A bulk donor with Weyl spin–orbit coupling, in a Zeeman field

In effective atomic units, H = ½p² + 0.2σ·p − 0.05σ_z − 1/r, with Pauli matrices σ. Enclose E, the lowest level with J_z = L_z + σ_z/2 = −1/2, in the 3D continuum.

Bounds are rounded outwards (lower ones down, upper ones up), and each ε up to which W ≥ 0 is proved is rounded down. Gaps and percentages come from the printed numbers.

Without the attraction, H₀ has the lowest band ½p² − √((0.2p_x)² + (0.2p_y)² + (0.2p_z − 0.05)²). At its minimum the spin lies along the field, and the energy is E₀ = −0.2²/2 − 0.05 = −0.07.

Absorbing the coupling into a matrix gauge field costs at most (0.04 + 0.04 + 0.04)/2, so the diamagnetic inequality gives E ≥ −0.5 − 0.06 − 0.05 = −0.61. Giving 0.415p² to the attraction puts its lowest level in this sector, n = 1, at −0.5/0.83. Then the band of H₀ − 0.415p² starts at −0.2²/0.34 − 0.05 = −57/340. Together, E ≥ −0.7701. From above, the trial function e^(−λr) with nℓ, m, spin = 1s, 0, ↓ has ⟨H⟩ = 0.5λ² − λ + 0.05, and λ = 1 gives E ≤ −0.45.

To prove E ≥ ε, show that H − ε has no negative eigenvalue. For a share t of the kinetic energy, write H − ε = [t(p² + λ²)/2 − 1/r] + W. The bracket is diagonal in the Sturmians, which are Coulomb functions with the common exponent λ and ⟨1/r⟩ = 1, here times i^ℓ. Its entries are tλn − 1, with n = radial nodes + ℓ + 1, so only the first few are negative. If W ≥ 0, then W ≥ WP(PWP)⁻¹PW for any projector P (Aronszajn), and with P on a few Sturmians that leaves a finite matrix. For one function φ, with w = ⟨s, Wφ⟩ on each Sturmian s, the determinant changes sign, so that one negative eigenvalue is lifted, if ⟨φ, Wφ⟩ + Σw²/(tλn − 1) < 0. Sturmians left out of a table have w = 0.

Take t = 0.78, λ = 1 and ε = −0.533. Then the band of H₀ − 0.39p² starts at −0.2²/0.44 − 0.05 = −31/220. That is at least ε + tλ²/2 = −0.143, so W ≥ 0. For the single Sturmian φ with nℓ, m, spin = 1s, 0, ↓,
  Wφ = [0.22/r + 0.033 + 0.2σ·p − 0.05σ_z]φ.
The table has each operator's element between s and φ at λ = 1. By scaling, w is their sum with the weights 0.033, 0.2 and −0.05, plus 0.22 for s = φ.
s (nℓ, m, spin) | overlap | σ·p | σ_z | w | tλn − 1 | w²/(tλn − 1)
1s, 0, ↓ | 1 | 0 | −1 | 0.3030 | −0.22 | −0.4173
2s, 0, ↓ | −√2/2 | 0 | √2/2 | −0.05869 | 0.56 | 0.006151
2p, 0, ↓ | 0 | −√2/2 | 0 | −0.1414 | 0.56 | 0.03570
2p, −1, ↑ | 0 | 1 | 0 | 0.2000 | 0.56 | 0.07143
The last column and ⟨φ, Wφ⟩ = 0.3030 add up to −0.0010 < 0. That lifts the bracket's only negative entry, so E ≥ −0.533.

A mixture φ = Σ c·s does better, at t = 0.83, λ = 0.9 and ε = −0.515. Then the band of H₀ − 0.415p² starts at −0.2²/0.34 − 0.05 = −57/340. That covers ε + tλ²/2 = −0.17885. With ⟨X⟩ for ⟨s, Xφ⟩ at λ = 0.9,
  w = ⟨s, Wφ⟩ = 0.153·n·c + 0.11⟨1⟩ + 0.2⟨σ·p⟩ − 0.05⟨σ_z⟩.
s (nℓ, m, spin) | c | ⟨1⟩ | ⟨σ·p⟩ | ⟨σ_z⟩ | w | tλn − 1 | w²/(tλn − 1)
1s, 0, ↓ | 10 | 10.33 | −2.707 | −10.33 | 2.641 | −0.253 | −27.57
2s, 0, ↓ | 1 | −5.635 | 0 | 5.635 | −0.5956 | 0.494 | 0.7181
2p, 0, ↓ | 1 | 2.222 | −7.071 | −2.222 | −0.7527 | 0.494 | 1.147
2p, −1, ↑ | −2 | −4.444 | 10.00 | −4.444 | 1.121 | 0.494 | 2.544
3s, 0, ↓ | 0 | −1.3608 | 1.5629 | 1.3608 | 0.09485 | 1.241 | 0.0072
3p, 0, ↓ | 0 | −1.111 | −1.000 | 1.111 | −0.3778 | 1.241 | 0.12
3p, −1, ↑ | 0 | 2.222 | 1.414 | 2.222 | 0.4161 | 1.241 | 0.14
3d, 0, ↓ | 0 | 0 | 0.4783 | 0 | 0.09566 | 1.241 | 0.0074
3d, −1, ↑ | 0 | 0 | −0.5858 | 0 | −0.1172 | 1.241 | 0.011
Here Σ cw = 22.82 and the last column sums to −22.88. Their total is negative, so E ≥ −0.515.

Now P takes all Sturmians with n ≤ N. The upper bound is Rayleigh–Ritz's in the same shells, with its own λ, and both are checked in interval arithmetic.
N | functions | λ | t | lower | upper | gap/binding | seconds, given λ
1 | 1 | 1 | 0.78 | −0.533 | −0.450 | 0.19 | 0.009
2 | 4 | 1 | 0.76 | −0.51370 | −0.51273 | 0.0022 | 0.009
3 | 9 | 1 | 0.75 | −0.5133718 | −0.513346 | 5.8e-5 | 0.009
5 | 25 | 1 | 0.75 | −0.5133656460 | −0.5133656407 | 1.2e-8 | 0.01
The binding energy obeys 0.4433656407 ≤ E₀ − E ≤ 0.4433656460, and relative gaps use its lower end. The earlier lower bounds fall short of the best upper one by 22% (diamagnetic inequality), 58% (shared kinetic energy), 4.4% (one-function projection) and 0.37% (mixture).

Perturbation theory from −1/2 adds 0.05 at first order, and −0.06 (ℓ = 1) at second order. Its total, −0.51000, is above the best upper bound by 0.76% of the binding energy.

At N = 3 and λ = 1, a small t leaves more Sturmians with tλn < 1, and a large t makes W ≥ 0 fail sooner:
t | 1/(tλ) | W ≥ 0 is proved up to ε = | lower
0.08 | 12.5 | −0.1118 | none found
0.2 | 5.00 | −0.1750 | none found
0.4 | 2.50 | −0.2834 | −0.513436
0.75 | 1.33 | −0.5050 | −0.5133718
0.87 | 1.15 | −0.6389 | −0.639

The best Ritz function's moments (uncertified), with the first trial's in brackets, are ⟨1/r⟩ ≈ 0.993 (1.00), ⟨r⟩ ≈ 1.52 (1.50), ⟨σ·p⟩ ≈ −0.580 (0) and ⟨σ_z⟩ ≈ −0.822 (−1.00). The weights of ℓ = 0, 1 and 2 are 0.8834, 0.1165 and 1.0e-4.

Other levels, bounded the same way:
sector | level | lower | upper | level − E ≥ | ≤
J_z = 1/2 | 1 | −0.60095 | −0.60094 | −0.08759 | −0.08757
J_z = 3/2 | 1 | −0.22525 | −0.22524 | 0.28811 | 0.28813
J_z = −3/2 | 1 | −0.17927 | −0.17926 | 0.33409 | 0.33411

The sector's lowest level of H + gσ_z is concave in g, and its slope is the mean ⟨σ_z⟩. So the chords between lower bounds at ±g and E ≤ −0.5133656407 enclose that mean.
g | lower at g | lower at −g | mean ≥ | ≤
0.01 | −0.5216615306 | −0.5052230344 | −0.830 | −0.814
0.002 | −0.5150131817 | −0.5117242310 | −0.8238 | −0.8207
0.0002 | −0.5135301267 | −0.5132012265 | −0.82243 | −0.82207